Quantum Max Cut on a graph with 9 vertices and 13 edges

On 9 qubits, hᵢⱼ = (1 − SWAPᵢⱼ)/2 projects on a singlet. Bound the top eigenvalue λ of Σ hᵢⱼ over the 13 edges 1–2, 1–6, 2–3, 2–5, 3–4, 3–5, 4–5, 4–8, 5–6, 6–7, 7–8, 7–9, 8–9.

Bounds are rounded outwards (lower ones down, upper ones up). Percentages come from the printed bounds, and the share of λ that the matching achieves is rounded down.

Any state's score bounds λ from below. A maximum cut, {1,3,5,7,8} | {2,4,6,9}, misses 3–5, 7–8, and scores 11/2 as a product state. Singlets on the matching 1–2, 3–5, 4–8, 7–9 leave 1/4 on the other edges, and score 4 + 9/4 = 6.25.

From above, a star of d edges has Σh ≤ (d+1)/2, so the positive parts of 2⟨h⟩ − 1 form a fractional matching. Its dual, yᵢ + yⱼ ≥ 1 with y = 1/2 on every vertex, gives λ ≤ (13 + 4.5)/2 = 8.75.

Squares of Hermitian operators are nonnegative, and expand by h² = h and {hᵢⱼ, hᵢₖ} = (hᵢⱼ + hᵢₖ − hⱼₖ)/2.
  (4 − 3h₁₂ − 2h₁₆)² = 16 − 12h₁₂ − 9h₁₆ − 3h₂₆, weight 14
  (9 − 6h₁₂ − 4(h₂₃ + h₂₅))² = 81 − 48h₁₂ − 36(h₂₃ + h₂₅) − 12(h₁₃ + h₁₅) − 8h₃₅, weight 15
  (10 − 4(h₃₄ + h₄₅) − 7h₄₈)² = 100 − 42(h₃₄ + h₄₅) − 63h₄₈ − 8h₃₅ − 14(h₃₈ + h₅₈), weight 14
  (9 − 4h₁₆ − 5(h₅₆ + h₆₇))² = 81 − 36h₁₆ − 42.5(h₅₆ + h₆₇) − 10(h₁₅ + h₁₇) − 12.5h₅₇, weight 21
  (3 − 2(h₂₃ + h₂₅ + h₃₅))² = 9 − 6(h₂₃ + h₂₅ + h₃₅), weight 59
  (3 − 2(h₃₄ + h₃₅ + h₄₅))² = 9 − 6(h₃₄ + h₃₅ + h₄₅), weight 51
  (3 − 2(h₇₈ + h₇₉ + h₈₉))² = 9 − 6(h₇₈ + h₇₉ + h₈₉), weight 149
The weighted sum is ≥ 0, with constant 14×16 + 15×81 + 14×100 + 21×81 + 59×9 + 51×9 + 149×9 = 6871. Dropping non-edges, each coefficient of −h should reach 894:
  1–2: 14×12 + 15×48 = 888, short by 6
  1–6: 14×9 + 21×36 = 882, short by 12
  2–3: 15×36 + 59×6 = 894
  2–5: 15×36 + 59×6 = 894
  3–4: 14×42 + 51×6 = 894
  3–5: 15×8 + 14×8 + 59×6 + 51×6 = 892, short by 2
  4–5: 14×42 + 51×6 = 894
  4–8: 14×63 = 882, short by 12
  5–6: 21×42.5 = 892.5, short by 1.5
  6–7: 21×42.5 = 892.5, short by 1.5
  7–8: 149×6 = 894
  7–9: 149×6 = 894
  8–9: 149×6 = 894
Since h ≤ 1, λ ≤ (6871 + 35)/894 < 7.7249.

Diagonalization certifies 7.31660 ≤ λ ≤ 7.31661. Measured from the lower end, the stars are 20% off and these squares 5.6%. At level k of a hierarchy, a semidefinite program finds the best sum of squares of degree-k polynomials in Paulis or swaps:
  Pauli level 1 (36 moments): λ ≤ 10.1024, 38% off
  swap level 1 (414 moments): λ ≤ 7.4583, 1.9% off
  Pauli level 2 (414 moments, 0.2 s): λ ≤ 7.3651, 0.66% off
  swap level 1 plus products of two edges (1191 moments, 1 s): λ ≤ 7.31661, <0.001% off

Uncertified ⟨h⟩ at swap level 1 (in brackets, the top eigenstate): 0.74 (0.68) on 1–2, 0.64 (0.66) on 1–6, 0.56 (0.61) on 2–3, 0.59 (0.65) on 2–5, 0.61 (0.68) on 3–4, 0.25 (0.06) on 3–5, 0.54 (0.56) on 4–5, 0.72 (0.67) on 4–8, 0.65 (0.66) on 5–6, 0.66 (0.61) on 6–7, 0.19 (0.07) on 7–8, 0.69 (0.76) on 7–9, 0.62 (0.64) on 8–9. The relaxation puts 12.112 on the 36 pairs within {1…9}, where a total spin ≥ 1/2 allows (9 − 1)(9 + 3)/8 = 12. That constraint alone gives 7.4494, closing 6% of the gap. Summed before rounding, the relaxation puts 4.014 on 1–2, 2–3, 2–5, 3–4, 3–5, 4–5, 4–8, whose top eigenvalue is ≈ 4.000. That constraint alone gives 7.4545, closing 3% of the gap.

Total spin 9/2 scores 0. For each lower total spin S, the top eigenvalue, and its bound from swap level 1 with ⟨hS²⟩ = S(S+1)⟨h⟩ imposed:
  S = 7/2, irrep [8,1], dimension 9 − 1 = 8: 2.778; bound 2.789
  S = 5/2, irrep [7,2], dimension 36 − 9 = 27: 4.847; bound 5.076
  S = 3/2, irrep [6,3], dimension 84 − 36 = 48: 6.457; bound 6.673
  S = 1/2, irrep [5,4], dimension 126 − 84 = 42: 7.317; bound 7.446
Only S = 1/2 has a bound reaching λ.

By the printed squares alone, the matching achieves 6.25/7.7249 ≥ 80.9% of λ.